A moment hierarchy for spins 3/2 on a tube of 3 stacked pentagons

All 15 sites have spin s = 3/2. H = Σ J Sᵢ·Sⱼ over 25 bonds:
J = 1 on the path 1–2–…–5, the path 6–7–…–10, the path 11–12–…–15, 1–5, 1–6, 2–7, 3–8, 4–9, 5–10, 6–10, 6–11, 7–12, 8–13, 9–14, 10–15, 11–15
It has 1.1×10⁹ states and 20 site symmetries. Enclose its ground-state energy E₀.

Bounds are rounded outwards (lower ones down, upper ones up). Gaps and percentages come from the printed bounds.

Luttinger–Tisza. As a matrix, J + diag(μ) ⪰ 0 for μ = 2.62 on {1…5,11…15} and 3.62 on {6…10}. Then H + ½Σ μSᵢ² is a sum of squares, and E₀ ≥ −½Σ μ s(s+1) = −½(10×2.62×3.75 + 5×3.62×3.75) ≥ −83.063. With s² instead, unentangled states have ⟨H⟩ ≥ −49.838.

Or split H into solvable pieces and their symmetry images, and add up the minima. S(A) sums the spins on the sites A:
  0.5 S₆·S(1,7,10,11) ≥ −0.5×(3/2)×(6 + 1) = −5.25; likewise S₇·S(2,6,8,12), S₈·S(3,7,9,13), S₉·S(4,8,10,14) and S₁₀·S(5,6,9,15)
  0.5 S₁·S(2,5,6) ≥ −0.5×(3/2)×(9/2 + 1) = −4.125 [10 images]
Pairs in several pieces get their full J: 2×0.5 = 1 on 1–2, 1–6, 6–7 (and pairs equivalent by symmetry). So E₀ ≥ −5×5.25 − 10×4.125 = −67.5. Luttinger–Tisza's optimum would make 0.5 S₆·S(1,7,10,11) ≈ −6.8, below its minimum.

Matrix-product states of spin 1/2 keeping 10, 30, 100 and 300 multiplets (14 s) certify E₀ ≤ −56.695, −58.469, −58.838 and −58.859. From below, minimize ⟨H⟩ over moments that obey ⟨O†O⟩ ≥ 0 for O in a growing span of operators, and two commutator conditions that any ground state meets. Quadratics are Sᵢ·Sⱼ, Sᵢ×Sⱼ and the symmetric traceless tensors SᵢᵃSⱼᵇ (also with i = j). Gaps are relative to the best trial energy, −58.859:
  the identity and the 15 spins, which is Luttinger–Tisza with the best μ (10 moments, <0.1 s): E₀ ≥ −83.008, gap 41%
  + quadratics on the 25 bonds (96 moments, <0.1 s): E₀ ≥ −60.903, gap 3.5%
  + quadratics on 65 pairs within distance 2 (286 moments, 0.3 s): E₀ ≥ −60.474, gap 2.7%
  + quadratics on all 105 pairs (339 moments, 0.7 s): E₀ ≥ −60.181, gap 2.2%
  + ⟨[H, Sᵢ·Sⱼ×Sₖ]⟩ = 0 (339 moments, 0.6 s): E₀ ≥ −60.147, gap 2.2%
  + ⟨[O†, [H, O]]⟩ ≥ 0 (339 moments, 2 s): E₀ ≥ −59.909, gap 1.8%
  + Sᵢ(Sⱼ·Sₖ) and Sᵢ·Sⱼ×Sₖ on connected sites (1641 moments, 6 s): E₀ ≥ −59.303, gap 0.75%
So −3.9536 ≤ E₀/15 ≤ −3.9239. Entanglement gains at least −49.838 + 58.859 = 9.021, and the enclosure's width, 0.444, is 4.9% of that.

The quadratics gain 22.827 in reaching −60.181. That bound falls to −62.208 (9% of the gain lost) without Sᵢ·Sⱼ, falls to −73.325 (58% of the gain lost) without Sᵢ×Sⱼ and falls to −60.193 (under 1% of the gain lost) without the tensors.

Uncertified mean ⟨Sᵢ·Sⱼ⟩ in the last relaxation (trial state in brackets), for 95 of the 105 pairs:
  distance 1: −2.26 (−2.24) on 10 pairs like 1–2, −2.64 (−2.63) on 10 pairs like 1–6, −2.05 (−2.04) on 5 pairs like 6–7
  distance 2: 0.67 (0.67) on 10 pairs like 1–3, 1.74 (1.73) on 20 pairs like 1–7, 2.01 (2.02) on 5 pairs like 1–11, 0.65 (0.64) on 5 pairs like 6–8
  distance 3: −0.65 (−0.64) on 20 pairs like 1–8
  distance 4: 0.59 (0.59) on 10 pairs like 1–13
The pieces' gap of 15% arises as the trial state's unrounded correlations give 0.5 S₆·S(1,7,10,11) ≈ −4.67 against −5.25 and 0.5 S₁·S(2,5,6) ≈ −3.55 against −4.125.

With ⟨H⟩ at most the trial energy, quadratics and commutators certify that in any ground state ⟨Sᵢ·Sⱼ⟩, averaged over the 5 pairs like 6–7, is in [−2.22, −1.85], out of [−3.75, 2.25]. Likewise S(S+1) ≤ 5.5, so the total spin is at most 3/2.